One qubit and three modes with tilted and transverse coupling

With Pauli matrices X, Y, Z and untruncated oscillators a, b and c, in units of a's quantum,
H = 0.5Z + a†a + b†b + 2c†c + (0.4X + 0.2Z)(a + a†) + X(b + b†) + (0.5X + 0.25Z)(c + c†).
Bound the ground energy E from below, by sums of squares and by constraints on the ground state's moments.

Bounds are rounded outwards (lower ones down, upper ones up). Gaps and percentages come from the printed numbers, unless stated otherwise.

H is real. A Ritz state with up to 12 quanta gives E ≤ −1.4473807, which is S ≈ 0.947 below the uncoupled level at −0.500. Dropping the squares A†A with A = 0.4X + 0.2Z + a, A†A with A = X + b and 2A†A with A = 0.25X + 0.125Z + c leaves −1.35625 + 0.5Z, so E ≥ −1.8563, a gap of 0.43 S.

Any other squares A†A may be dropped too, if what remains acts on the qubit alone. Letting A combine a, a†, b, b†, c, c† and qubit operators of the same symmetry gives −1.5804, closing 67% of that gap. Further terms in A, the best pair first, with the runners-up in brackets:
Zb and Zb†: −1.5154, 83% closed (in their place, the pair with iYb would reach about −1.5484 and that with iYa −1.5580).
iYb and iYb†: −1.4863, 90% closed (in their place, the pair with Xa would reach about −1.4970 and that with iYa −1.4994).
Za and Za†: −1.4829, 91% closed (in their place, the pair with Zc would reach about −1.4848 and that with Xa −1.4849).
iYa and iYa†: −1.4809, 92% closed (in their place, the pair with Xc would reach about −1.4815 and that with Zc −1.4816).
Xa and Xa†: −1.4795, 92% closed (in their place, the pair with Zc would reach about −1.4797 and that with Xc −1.4798).

Pruned and rounded, such a certificate is H = R + Σ Qᵢⱼvᵢ†vⱼ, with Q positive semidefinite and given by its lower triangle:
v = (X, iY, Z, a, a†, b, b†, c, Zb, Zb†),
Q = [1.302; −0.277, 0.088; 0.136, 0, 0.075; 0.361, −0.018, 0.202, 0.992; 0.039, −0.018, −0.002, 0, 0.008; 0.919, −0.206, 0.007, −0.013, 0.014, 0.906; 0.075, −0.035, −0.007, −0.014, 0.013, 0.03, 0.027; 0.5, 0, 0.25, 0, 0, 0, 0, 2; 0.085, −0.031, −0.002, 0.014, 0.014, 0.027, 0.027, 0, 0.037; −0.086, 0.037, 0.002, −0.014, −0.014, −0.027, −0.027, 0, −0.03, 0.03].
Expanding reproduces H's terms with oscillators, for example:
Xa: 0.361 + 0.039 = 0.4
Za: 0.202 − 0.002 = 0.2
Xb: 0.919 + 0.075 − 0.031 + 0.037 = 1
Xc: 0.5
Zc: 0.25
a†a: 0.992 + 0.008 = 1
b†b: 0.906 + 0.027 + 0.037 + 0.03 = 1
c†c: 2
b: −0.002 + 0.002 = 0
iYa: 0.018 − 0.018 = 0
What remains is R = −1.53, so E ≥ −1.53. This short version closes 80% of the first gap.

Allowing every A that is linear in the oscillators is the same as minimizing ⟨H⟩ over moments of degree 2 with all ⟨A†A⟩ ≥ 0, and gives −1.4763. An eigenstate also has ⟨[H, O]⟩ = 0, which that optimum violates. Of the most violated cases, these four gain most, with shares from unrounded bounds:
[H, Xb] = −1 − Xb + iYb + 0.4i(Yab + Ya†b) + 0.5i(Ybc + Yc†b) has the mean 0.073. Imposed alone, it closes 13% of what is left.
[H, Zb] = −iY − Zb − 0.8i(Yab + Ya†b) − 2i(Yb² + Yb†b) − i(Ybc + Yc†b) has the mean 0.058. Imposed alone, it closes 1.9% of what is left.
[H, Xa] = −0.4 + 0.2iY − Xa + iYa + 0.4i(Ya² + Ya†a) + 0.5i(Yac + Yc†a) has the mean 0.030. Imposed alone, it closes 1.8% of what is left.
[H, iYb] = −Z + Xb − iYb + 0.4(Xab + Xa†b) − 0.8(Zab + Za†b) − 2(Zb² + Zb†b) + 0.5(Xbc + Xc†b) − Zbc − Zc†b has the mean 0.090. Imposed alone, it closes under 1% of what is left.
A ground state has ⟨O†[H, O]⟩ ≥ 0 as well, since O cannot lower its energy. The cases that limit the fourth moments are
O = a²: ⟨0.8Xa†²a + 0.4Za†²a + 2a†²a²⟩ ≤ 0.
O = ab: ⟨Xa†b†a + 0.4Xa†b†b + 0.2Za†b†b + 2a†b†ab⟩ ≤ 0.
O = ac: ⟨0.5Xa†c†a + 0.25Za†c†a + 0.4Xa†c†c + 0.2Za†c†c + 3a†c†ac⟩ ≤ 0.
O = b²: ⟨2Xb†²b + 2b†²b²⟩ ≤ 0.
O = bc: ⟨0.5Xb†c†b + 0.25Zb†c†b + Xb†c†c + 3b†c†bc⟩ ≤ 0.
O = c²: ⟨Xc†²c + 0.5Zc†²c + 4c†²c²⟩ ≤ 0.

In the table O runs over the products whose commutator fits the degree, and ⟨Oᵢ†[H, Oⱼ]⟩ is a positive matrix.
constraints | moments | lower bound | gap/S | time
degree 2: squares | 59 | −1.4763 | 0.031 | 10 ms
and [H, O] | 59 | −1.4596 | 0.013 | 20 ms
and O†[H, O] | 59 | −1.4596 | 0.013 | 30 ms
degree 4: squares alone | 429 | −1.4763 | 0.031 | 0.4 s
and O†[H, O] for O = a², ab, ac, b², bc, c² | 429 | −1.4506 | 0.0034 | 0.3 s
and [H, O] | 429 | −1.44797 | 6.2e-4 | 0.5 s
and O†[H, O] | 429 | −1.4473819 | 1.3e-6 | 1 s
Squares of degree 4 alone gain nothing, as their quartic terms cannot cancel. The solver's residuals are bounded with the ground state's ‖aᵏψ‖ ≤ 0.6ᵏ, ‖bᵏψ‖ ≤ 1 and ‖cᵏψ‖ ≤ 0.375ᵏ, which follow from taking those powers for O. Maximizing ⟨H⟩ under the last row's constraints gives E ≤ −1.44723 with no trial state.

With ⟨H⟩ held below the Ritz bound, the sixth row encloses these moments of the equal mixture of ground states:
moment | first row's optimum (uncertified) | proved
⟨Z⟩ | −0.411 | [−0.393, −0.387]
⟨Xa⟩ | −0.376 | [−0.382, −0.374]
⟨Za⟩ | −0.126 | [−0.149, −0.139]
⟨Xb⟩ | −0.867 | [−0.848, −0.839]
⟨Xc⟩ | −0.242 | [−0.245, −0.241]
⟨Zc⟩ | −0.085 | [−0.097, −0.092]
⟨a²⟩ | 0.176 | [0.177, 0.183]
⟨a†a⟩ | 0.164 | [0.166, 0.175]
⟨b†b⟩ | 0.800 | [0.76, 0.79]